Limits on short-range order in an alloy on the stretched triangular lattice

The infinite stretched triangular lattice consists of the integer points (x, y) with x + y even, with metric R² = x² + 5y². A fraction θ of the sites hold solute atoms (n = 1), and the rest host atoms (n = 0). Each symmetry class of pairs has a mean P = ⟨nᵢnⱼ⟩ and a Warren–Cowley parameter α = (P − θ²)/(θ − θ²).

class | R² | example | pairs per site
1 | 4 | (0,0) to (2,0) | 1
2 | 6 | (0,0) to (1,1) | 2
3 | 14 | (0,0) to (3,1) | 2
5 | 20 | (0,0) to (0,2) | 1

Bound α₅ from both sides, over all arrangements with (θ, α₁, α₂, α₃) = (1/4, −0.3, −0.2, −0.2), (1/5, −0.25, −0.25, 0.6), (1/3, 0.7, 0.5, 0.3), (1/2, 0.7, −0.8, −0.9) or (1/6, 0.35, 0.15, −0.2).

An inequality that holds in every state of a small cluster can be averaged over all the cluster's symmetry images. That makes it a linear constraint on the moments (θ, P₁, P₂, P₃, P₅) in any configuration, periodic or not. Below, a, b, c, … are the values on a cluster's sites, in order, and brackets give the classes of their pairs. Coexisting domains of periodic structures attain any weighted mean of their moments.

For (1/4, −0.3, −0.2, −0.2), P = (1 + 3α)/16.
Trivially P₁ ≥ 0, so α₁ ≥ −1/3. Let I be the pure host, with moments (0, 0, 0, 0, 0). Let II be solute atoms only where x ≡ 0, 1 mod 5 (5-site cell), with moments (2/5, 0, 1/5, 0, 2/5). The mixture (3/8) I + (5/8) II attains it.
On the pair a (0,0), b (2,0) [in class 1], L₁ = ⟨b(1−a)⟩ = θ − P₁ ≥ 0.
P₁ = θ − L₁ ≤ 1/4, so α₁ ≤ 1. Let III be the pure solute, with moments (1, 1, 1, 1, 1). The mixture (3/4) I + (1/4) III attains it.

Now fix α₁ = −0.3, so that P₁ = 1/160.
Trivially P₂ ≥ 0, so α₂ ≥ −1/3. Let IV be solute atoms only where 3x − y ≡ 0 mod 8 (4-site cell), with moments (1/4, 0, 0, 1/8, 0). Let V be solute atoms only where x ≡ 0 mod 2 (2-site cell), with moments (1/2, 1/2, 0, 0, 1/2). The mixture (1/80) I + (39/40) IV + (1/80) V attains it.
On the triangle a (0,0), b (2,0), c (1,1) [ab in class 1; ac, bc in 2], the integer N = a+b−c has ⟨N⟩ = θ and ⟨N²⟩ = 3θ + 2P₁ − 4P₂, so N(N−1) ≥ 0 gives L₂ = θ + P₁ − 2P₂ ≥ 0.
P₂ = (θ + P₁ − L₂)/2 ≤ 41/320, so α₂ ≤ 7/20. Let VI be solute atoms only where x − y ≡ 0 mod 4 (2-site cell), with moments (1/2, 0, 1/4, 1/4, 0). The mixture (81/160) I + (39/80) VI + (1/160) III attains it.

Now fix α₂ = −0.2, so that P₁ = 1/160 and P₂ = 1/40.
Trivially P₃ ≥ 0, so α₃ ≥ −1/3. Let VII be solute atoms only where x ≡ 0 mod 4 (4-site cell), with moments (1/4, 0, 0, 0, 1/4). Let VIII be solute atoms only where 2x − y ≡ 0, 1, 3, 4 mod 12 (12-site cell), with moments (1/3, 1/12, 1/6, 0, 1/12). The mixture (1/16) I + (4/5) VII + (3/40) VIII + (1/16) II attains it.
On (−2,0), (0,0), (1,1) [ab in 1; bc in 2; ac in 3], (a+b−c)(a+b−c−1) ≥ 0 gives L₃ = θ + P₁ − P₂ − P₃ ≥ 0.
P₃ = θ + P₁ − P₂ − L₃ ≤ 37/160, so α₃ ≤ 9/10. Let IX be solute atoms only where x ≡ 0 mod 3 (3-site cell), with moments (1/3, 0, 0, 1/3, 1/3). Let X be host atoms only where x ≡ 0 mod 3 (3-site cell), with moments (2/3, 1/3, 1/3, 2/3, 2/3). The mixture (49/160) I + (3/5) IX + (3/40) VI + (3/160) X attains it.

Now fix α₃ = −0.2, so that P₁ = 1/160, P₂ = 1/40 and P₃ = 1/40.
Trivially P₅ ≥ 0, so α₅ ≥ −1/3. Let XI be solute atoms only at (0,0), with periods (4,0), (2,2) (4-site cell), with moments (1/4, 0, 0, 0, 0). Let XII be solute atoms only where y ≡ 0, 1 mod 4 (4-site cell), with moments (1/2, 1/2, 1/4, 1/4, 0). The mixture (1/10) I + (4/5) XI + (7/80) VI + (1/80) XII attains it.
On (0,0), (0,2) [in class 5], L₄ = ⟨b(1−a)⟩ = θ − P₅ ≥ 0.
P₅ = θ − L₄ ≤ 1/4, so α₅ ≤ 1. Let XIII be solute atoms only where x ≡ 0, 1, 2 mod 6 (6-site cell), with moments (1/2, 1/6, 1/3, 0, 1/2). The mixture (1/10) I + (29/40) VII + (3/40) IX + (1/16) II + (3/80) XIII attains it. These bounds on α₅ span 100% of a lone pair's range, −1/3 to 1.

For (1/5, −0.25, −0.25, 0.6), P = (1 + 4α)/25, so P₁ = 0, P₂ = 0 and P₃ = 17/125.
On (0,0), (3,1), (0,2) [ab, bc in 3; ac in 5], (a−b+c)(a−b+c−1) ≥ 0 gives L₅ = θ − 2P₃ + P₅ ≥ 0.
P₅ = 2P₃ + L₅ − θ ≥ 9/125, so α₅ ≥ 1/5. The mixture (34/125) I + (64/125) IV + (27/125) IX attains it.
P₅ = θ − L₄ ≤ 1/5, so α₅ ≤ 1. The mixture (42/125) I + (32/125) VII + (51/125) IX attains it. These bounds on α₅ span 64% of a lone pair's range, −1/4 to 1. They rule out α₅ = 0.

For (1/3, 0.7, 0.5, 0.3), P = (1 + 2α)/9, so P₁ = 4/15, P₂ = 2/9 and P₃ = 8/45.
On (0,0), (1,1), (0,2) [ab, bc in 2; ac in 5], (a−b+c)(a−b+c−1) ≥ 0 gives L₆ = θ − 2P₂ + P₅ ≥ 0.
P₅ = 2P₂ + L₆ − θ ≥ 1/9, so α₅ ≥ 0. Let XIV be solute atoms only where x − y ≡ 0, 2 mod 8 (4-site cell), with moments (1/2, 1/4, 3/8, 1/8, 1/4). The mixture (2/5) I + (2/45) VI + (8/45) XIV + (14/45) XII + (1/15) III attains it.
P₅ = θ − L₄ ≤ 1/3, so α₅ ≤ 1. The mixture (22/45) I + (1/30) IX + (1/6) XIII + (13/90) V + (1/6) III attains it. These bounds on α₅ span 67% of a lone pair's range, −1/2 to 1.

For (1/2, 0.7, −0.8, −0.9), P = (1 + α)/4, so P₁ = 17/40, P₂ = 1/20 and P₃ = 1/40.
On the sites of L₅, (a+b+c−1)(a+b+c−2) ≥ 0 gives L₇ = 1 − 3θ + 2P₃ + P₅ ≥ 0.
P₅ = 3θ + L₇ − 1 − 2P₃ ≥ 9/20, so α₅ ≥ 4/5. The mixture (1/10) VI + (3/40) XIII + (33/40) V attains it.
P₅ = θ − L₄ ≤ 1/2, so α₅ ≤ 1. Let XV be solute atoms only where x ≡ 0, 1 mod 4 (4-site cell), with moments (1/2, 0, 1/4, 1/4, 1/2). The mixture (1/10) XV + (3/40) XIII + (33/40) V attains it. These bounds on α₅ span 10% of a lone pair's range, −1 to 1. They rule out α₅ = 0.

For (1/6, 0.35, 0.15, −0.2), P = (1 + 5α)/36, so P₁ = 11/144, P₂ = 7/144 and P₃ = 0.
On a (0,0), b (1,1), c (3,1), d (0,2) [bc in 1; ab, bd in 2; ac, cd in 3; ad in 5], N = a−b+c+d has ⟨N⟩ = 2θ and ⟨N²⟩ = 4θ − 2P₁ − 4P₂ + 4P₃ + 2P₅, so N(N−1) ≥ 0 gives L₈ = θ − P₁ − 2P₂ + 2P₃ + P₅ ≥ 0.
P₅ = P₁ + 2P₂ + L₈ − θ − 2P₃ ≥ 1/144, so α₅ ≥ −3/20. Let XVI be solute atoms only where x − y ≡ 0 mod 3 (3-site cell), with moments (1/3, 0, 1/6, 0, 0). Let XVII be solute atoms only where y ≡ 0 mod 3 (3-site cell), with moments (1/3, 1/3, 0, 0, 0). The mixture (1/2) I + (5/24) XVI + (1/12) VIII + (5/24) XVII attains it.
P₅ = θ − L₄ ≤ 1/6, so α₅ ≤ 1. The mixture (7/12) I + (1/6) VII + (7/48) XIII + (5/48) V attains it. These bounds on α₅ span 96% of a lone pair's range, −1/5 to 1.

The searches whose results were kept took 0.02 s, with candidate clusters and inequalities already listed.